Weighted clusters for the spin-1/2 Heisenberg model on the triangular lattice with third-neighbour bonds, J = (1, 0.8)

Spins 1/2 sit on the infinite triangular lattice with third-neighbour bonds. Its 2D cell has one site (A), and A(1,0) is A shifted by (1,0) cells. Each cell's six bonds form two symmetry classes:
class 1, J₁ = 1: A–A(1,0), A–A(0,1), A–A(1,−1) (first neighbours, making a connected net)
class 2, J₂ = 0.8: A–A(2,0), A–A(0,2), A–A(2,−2) (third neighbours, making separate nets)
H = Σ J Sᵢ·Sⱼ counts each bond once, with ħ = 1. Bound the ground-state energy per site, e.

Bounds are rounded outwards (lower ones down, upper ones up), and a tiny safety margin can shift even round values. Unless stated otherwise, gaps and percentages come from the printed numbers.

Let c₁, c₂ be the means of ⟨S·S⟩ over each class. Then e = 3c₁ + 2.4 c₂. Adding angular momenta shows 3c₂ ≥ −3/4 on a triangle (A, A(2,0), A(0,2)) and 3c₁ ≥ −3/4 on a triangle (A, A(1,0), A(0,1)). Multiplying by 0.8 and 1 and summing gives e ≥ −1.3500.

Any state bounds e from above. These repeat a unit along the given cell vectors, perhaps with commuting or disjoint gates on top, so that interval arithmetic can evaluate them on the infinite lattice.
optimized unit | repeated by | e ≤
three unentangled spins | (1,1) (1,−2) | −0.675 + 10⁻⁶
three spins with 18 commuting gates exp(−iθSᶻSᶻ), one a bond, in local axes | (1,1) (1,−2) | −0.7914
one 15-site cluster | (3,−3) (1,4) | −0.7513
one 16-site and one 2-site cluster joined by four 4-site gates | (4,−2) (1,4) | −0.7772

For Anderson's cluster bound, spread one cell's total couplings, 3 for c₁ and 2.4 for c₂, over the matching terms in a cluster, to make an operator W. Averaged over its symmetry copies, ⟨W⟩ = e in the ground state, so e ≥ λ for its lowest eigenvalue λ. The weights can be tuned, and other terms added with weights that cancel over equivalent places, since neither changes that average. These are six of 50 clusters tried with tuned weights, each the best trade-off of bound and simplicity in its size range, except III, picked as a weaker contrast:
I, a triangle with two of its 22 neighbours: A, A(1,0), A(−1,0), A(1,−2), A(−1,2)
II, a triangle with four of its 22 neighbours: A, A(1,0), A(−1,0), A(0,−1), A(−1,1), A(1,−2), A(−1,2)
III, A with six of its twelve neighbours: A, A(1,0), A(−1,0), A(0,1), A(0,−1), A(1,−1), A(−1,1)
IV, a triangle with eight of its 22 neighbours: A, A(1,0), A(−1,0), A(0,1), A(0,−1), A(1,−1), A(−1,1), A(1,1), A(−1,−1), A(2,−1), A(−2,1)
V, A with six of its twelve neighbours and six further sites: A, A(1,0), A(−1,0), A(0,1), A(0,−1), A(1,−1), A(−1,1), A(1,1), A(−1,−1), A(2,−1), A(−2,1), A(1,−2), A(−1,2)
VI, a triangle with twelve of its 22 neighbours: A, A(1,0), A(−1,0), A(1,−2), A(−1,2), A(2,0), A(−2,0), A(0,1), A(0,−1), A(1,−1), A(−1,1), A(1,1), A(−1,−1), A(2,−1), A(−2,1)

The table has certified lower bounds on e, with the number of free weights in brackets. The gap is from a row's best bound to the best trial state's energy, relative to that energy's magnitude, 0.7914.
cluster | sites | bonds by class | equal weights | tuned weights | added pair terms | added four-site terms | gap | seconds
I | 5 | 2+5 | −2.0443 | −1.2954 (1) | none free | none free | 64% | <0.1
II | 7 | 8+5 | −1.3850 | −1.1266 (6) | −1.1246 (8) | −1.1046 (18) | 40% | 0.1
III | 7 | 12+3 | −1.9157 | −1.8001 (1) | none free | none free | 127% | <0.1
IV | 11 | 20+11 | −1.1525 | −1.0313 (8) | −1.0236 (12) | −0.9802 (140) | 24% | 8
V | 13 | 24+15 | −1.1448 | −0.9762 (3) | −0.9731 (5) | −0.9437 (51) | 19% | 6
VI | 15 | 30+17 | −1.1292 | −0.9679 (13) | −0.9541 (26) | not run | 21% | 17
On V, tuned weights close 48% of the gap from −1.1448, added pair terms 0.88% and added four-site terms 8.3%. The 5 sites of I beat the 7 of III by 0.5047.

Number the sites of VI from 1 to 15. Each row's terms share its weight evenly.
for | terms | equal weight | mean in a ground state of that W | tuned weight
c₁ | 1–2, 1–3 | 0.2 | −0.222 | 0.32
c₁ | 1–8, 1–9, 1–10, 1–11 | 0.4 | −0.278 | 0.36
c₁ | 2–6, 3–7 | 0.2 | 0.158 | 0.2
c₁ | 2–8, 2–10, 3–9, 3–11 | 0.4 | 0.181 | 0.71
c₁ | 2–12, 2–14, 3–13, 3–15 | 0.4 | −0.244 | 0.51
c₁ | 4–9, 4–10, 5–8, 5–11 | 0.4 | −0.261 | 0.3
c₁ | 6–12, 6–14, 7–13, 7–15 | 0.4 | −0.331 | 0.08
c₁ | 8–11, 9–10 | 0.2 | 0.211 | 0.22
c₁ | 8–12, 9–13, 10–14, 11–15 | 0.4 | −0.295 | 0.3
c₂ | 1–6, 1–7 | 24/85 | −0.357 | 0.11
c₂ | 2–3 | 12/85 | 0.227 | 0.33
c₂ | 2–4, 2–5, 3–4, 3–5 | 48/85 | −0.424 | 0.78
c₂ | 8–9, 10–11 | 24/85 | 0.222 | 0.33
c₂ | 8–14, 9–15, 10–12, 11–13 | 48/85 | −0.379 | 0.45
c₂ | 8–15, 9–14, 10–13, 11–12 | 48/85 | −0.368 | 0.4
Equal weights let c₁ be −0.331 on 6–12 but 0.211 on the equivalent 8–11. Tuning gives these two terms the weights 0.020 and 0.11, and both means become −0.166 in a mixture of the tuned W's lowest states. For total Sᶻ = 1/2, 3/2, 5/2, 7/2, 9/2, W's lowest levels are −0.9680, −0.9680, −0.9418, −0.8792, −0.6719, and no other sector goes below the least of them. With these rounded weights, interval Cholesky factorization proves W ≥ −0.9680, so e ≥ −0.9680. The table's −0.9679 comes from a separate certificate, with the weights tuned to seven decimals.

That optimum still tells apart operators that the lattice makes equivalent. Added terms equalize the sets (a), (b) and (c) in turn, each the best of up to four tried, using twelve of the 13 further free weights.
set | added terms | mean just before its turn | weight
(a) | S·S on 2–13, 2–15, 3–12, 3–14 | −0.081 | 0.317
(a) | S·S on 4–6, 4–7, 5–6, 5–7 | −0.138 | −0.281
(a) | S·S on 4–8, 4–11, 5–9, 5–10 | −0.104 | 0.094
(a) | S·S on 6–9, 6–11, 7–8, 7–10 | −0.127 | −0.319
(a) | S·S on 8–13, 9–12, 10–15, 11–14 | −0.109 | 0.189
(b) | S·S on 1–4, 1–5 | 0.226 | −0.181
(b) | S·S on 1–12, 1–13, 1–14, 1–15 | 0.238 | 0.288
(b) | S·S on 2–9, 2–11, 3–8, 3–10 | 0.222 | 0.253
(b) | S·S on 4–13, 4–14, 5–12, 5–15 | 0.230 | −0.227
(b) | S·S on 6–8, 6–10, 7–9, 7–11 | 0.216 | −0.543
(b) | S·S on 8–10, 9–11 | 0.228 | 0.344
(b) | S·S on 12–14, 13–15 | 0.234 | 0.066
(c) | S·S on 2–7, 3–6 | 0.212 | −0.207
(c) | S·S on 4–12, 4–15, 5–13, 5–14 | 0.220 | 0.11
(c) | S·S on 12–15, 13–14 | 0.229 | 0.097
The 15 earlier weights are now 0.291, 0.337, 0.126, 0.844, 0.552, 0.26, −0.013, 0.29, 0.313, 0.067, 0.44, 0.887, 0.343, 0.374, 0.289. With this rounding, W ≥ −0.9542, so e ≥ −0.9542, a gain of 0.0138. With unrounded weights, the three steps bring 45.4%, 46.1% and 8.5% of the gain. The table's −0.9541 comes from a separate certificate, with all 26 free weights tuned to seven decimals.

The best lower bound is the table's entry for V with added four-site terms, whose certificate isn't printed. So −0.9437 ≤ e ≤ −0.7914, which is 0.1164 to 0.2687 below the unentangled state's −0.675. Diagonalizing 17 sites with periods (5,−2) (1,3) gives an uncertified −0.7139, which the upper bound rules out for the infinite lattice.
uncertified mean | optimum of cluster V | best trial state | difference × coefficient in e
c₁ | −0.1643 | −0.1508 | 0.0405
c₂ | −0.1878 | −0.1413 | 0.1116
The last column adds up to 0.1521, which differs from cluster V's gap of 0.1523 owing to rounding.

Retuning cluster V, without added terms, at other values of J₂ gives these bounds, beside its uncertified means:
J₂ | e ≥ | c₁ | c₂
0.2 | −0.6711 | −0.20 | −0.13
0.4 | −0.7601 | −0.19 | −0.16
0.6 | −0.8633 | −0.18 | −0.18
1 | −1.0961 | −0.16 | −0.20
1.2 | −1.2211 | −0.15 | −0.21
1.6 | −1.4814 | −0.14 | −0.22
Used as a trial state at another J₂, the original ground state has energy e + (3c₂)(J₂ − 0.8), which can't be below that row's bound. Since e ≤ −0.7914, J₂ = 1.6 gives c₂ ≥ (−1.4814 + 0.7914)/2.4 ≥ −0.288 and J₂ = 0.2 gives c₂ ≤ (−0.6711 + 0.7914)/(−1.8) ≤ −0.066.